Ground state of a quantum graph with one independent loop and seven Dirichlet ends

The wires are AC, BO, MO of length 1; BD, CE, DG, GM, HJ, JL, CO, LO of length 2; AB, DF, EH, HI, JK, LM, AO, EO, GO of length 3. On each, the Hamiltonian is −d²/dx². At an end marked O, ψ = 0. At the vertices A to M, ψ is continuous and its outgoing slopes add up to zero. Bound the lowest level λ₁.

Bounds are rounded outwards (lower ones down, upper ones up), and the tabulated energies are rounded up. Gaps come from the printed bounds.

The total length is 46, and cutting DF, HI or JK would isolate a part from O, so rearrangement onto an interval with one free end gives λ₁ ≥ π²/8464 ≥ 0.00116.

The torsion function w solves −w″ = 1. Its vertex values, named after the vertices, obey Σ(own − neighbour's)/ℓ = Σℓ/2, summed over a vertex's wires, of lengths ℓ:

10A − 2B − 6C = 21
−2A + 11B − 3D = 18
−2A + 4C − E = 5
−3B + 8D − 2F − 3G = 21
−3C + 7E − 2H = 24
−2D + 2F = 9
−3D + 8G − 3M = 21
−2E + 7H − 2I − 3J = 24
−2H + 2I = 9
−3H + 8J − 2K − 3L = 21
−2J + 2K = 9
−3J + 8L − 2M = 21
−3G − 2L + 11M = 18

So (A, B, C, D, E, F, G, H, I, J, K, L, M) = (1890, 1413, 1986, 2733, 3174, 3624, 2073, 5754, 6645, 5296, 6187, 2858, 1409)/198.

wire | ℓ | w, with x from the first end | maximum | ∫w | ∫w²
AB | 3 | 105/11 + 23x/33 − x²/2 | 9.788 at x = 23/33 | 300/11 | 249.7
AC | 1 | 105/11 + 65x/66 − x²/2 | 10.03 at x = 65/66 | 9.87 | 97.5
BD | 2 | 157/22 + 13x/3 − x²/2 | 13.80 at D | 713/33 | 240.9
CE | 2 | 331/33 + 4x − x²/2 | 529/33 at E | 294/11 | 363.2
DF | 3 | 911/66 + 3x − x²/2 | 604/33 at F | 1109/22 | 852.4
DG | 2 | 911/66 − 2x/3 − x²/2 | 13.80 at D | 823/33 | 312.9
EH | 3 | 529/33 + 1157x/198 − x²/2 | 959/33 at H | 3075/44 | 1670.8
GM | 2 | 691/66 − 67x/99 − x²/2 | 10.47 at G | 18.25 | 168.5
HI | 3 | 959/33 + 3x − x²/2 | 33.56 at I | 1058/11 | 3089.0
HJ | 2 | 959/33 − 31x/198 − x²/2 | 959/33 at H | 56.47 | 1595.6
JK | 3 | 2648/99 + 3x − x²/2 | 31.25 at K | 2945/33 | 2660.1
JL | 2 | 2648/99 − 1021x/198 − x²/2 | 26.75 at J | 1381/33 | 901.0
LM | 3 | 1429/99 − 31x/33 − x²/2 | 14.43 at L | 1141/33 | 412.2
AO | 3 | 105/11 − 37x/22 − x²/2 | 105/11 at A | 729/44 | 114.6
BO | 1 | 157/22 − 73x/11 − x²/2 | 157/22 at B | 3.65 | 17.6
CO | 2 | 331/33 − 265x/66 − x²/2 | 331/33 at C | 353/33 | 74.0
EO | 3 | 529/33 − 761x/198 − x²/2 | 529/33 at E | 1157/44 | 295.1
GO | 3 | 691/66 − 197x/99 − x²/2 | 10.47 at G | 395/22 | 135.2
LO | 2 | 1429/99 − 1231x/198 − x²/2 | 14.43 at L | 15.10 | 148.8
MO | 1 | 1409/198 − 655x/99 − x²/2 | 7.116 at M | 3.64 | 17.5

For a positive function, the least value of −w″/w is a lower bound (Barta), so λ₁ ≥ 1/max w ≥ 0.02979. As a trial state, w gives λ₁ ≤ ∫w/∫w² ≈ 661.2/13417, at most 0.04929.

Grounding one more vertex (ψ = 0 there) gives a lowest level of at most λ₂. The new torsion function peaks at 31.69 for A, 33.04 for B, 30.18 for C, 33.01 for D, 24.85 for E, 33.31 for F, 32.89 for G, 17.57 for H, 21.85 for I, 17.48 for J, 24.39 for K, 25.88 for L and 32.20 for M. With J grounded it has A = 1940205/240899, B = 3199725/481798, C = 1857241/240899, D = 6254597/481798, E = 2344059/240899, F = 4211344/240899, G = 4491489/481798, H = 2527557/240899, I = 7223205/481798, K = 9/2, L = 926125/240899, M = 2350121/481798 and peaks at F, so Barta gives λ₂ ≥ 0.0572.

The energy of w is 661.2/13417 ≈ 0.04928, and its variance is 46/13417 − 0.04928² ≈ 0.00100. Temple's bound is 0.04928 − 0.00100/(0.0572 − 0.04928), which leaves nothing. Each further step solves −v″ = w and replaces w by v. The table gives its energy and variance, and Temple's bound both with λ₂ ≥ 0.0572 and with λ₂ ≥ 0.0906, which an exact count of levels proves.

step | upper | variance | lower, with 0.0572 | with 0.0906 | smaller gap/upper | time so far
1 | 0.04929 | 0.00100 | no bound | 0.02508 | 49% | <1 ms
2 | 0.043153 | 6.95×10⁻⁵ | 0.03820 | 0.04168 | 3.4% | 3 ms
3 | 0.042202 | 1.22×10⁻⁵ | 0.04138 | 0.04194 | 0.62% | 6 ms
4 | 0.042010 | 2.54×10⁻⁶ | 0.041842 | 0.041957 | 0.13% | 10 ms

With the bound on λ₂ at 2.16 times the last energy, this converges slowly. On a wire of length ℓ, a solution of energy k² is fixed by its end values, which allows an exact count. The number of levels below k² is Σ⌊kℓ/π⌋ plus the number of negative Gaussian pivots of the vertex matrix with diagonal Σ cot kℓ and off-diagonals −1/sin kℓ.

Here every kℓ is below π, so only the pivots count.

k | pivots, A to M | count
0.2048 | 7.65, 8.14, 6.11, 5.23, 4.10, 0.842, 3.99, 4.40, 0.734, 3.26, 0.494, 0.476, 0.081 | 0
0.2049 | 7.65, 8.14, 6.10, 5.23, 4.10, 0.841, 3.99, 4.40, 0.733, 3.26, 0.493, 0.461, −0.145 | 1

The count alone gives 0.041943 ≤ λ₁ ≤ 0.041985. The iteration's best lower bound is sharper, so in all 0.041957 ≤ λ₁ ≤ 0.041985.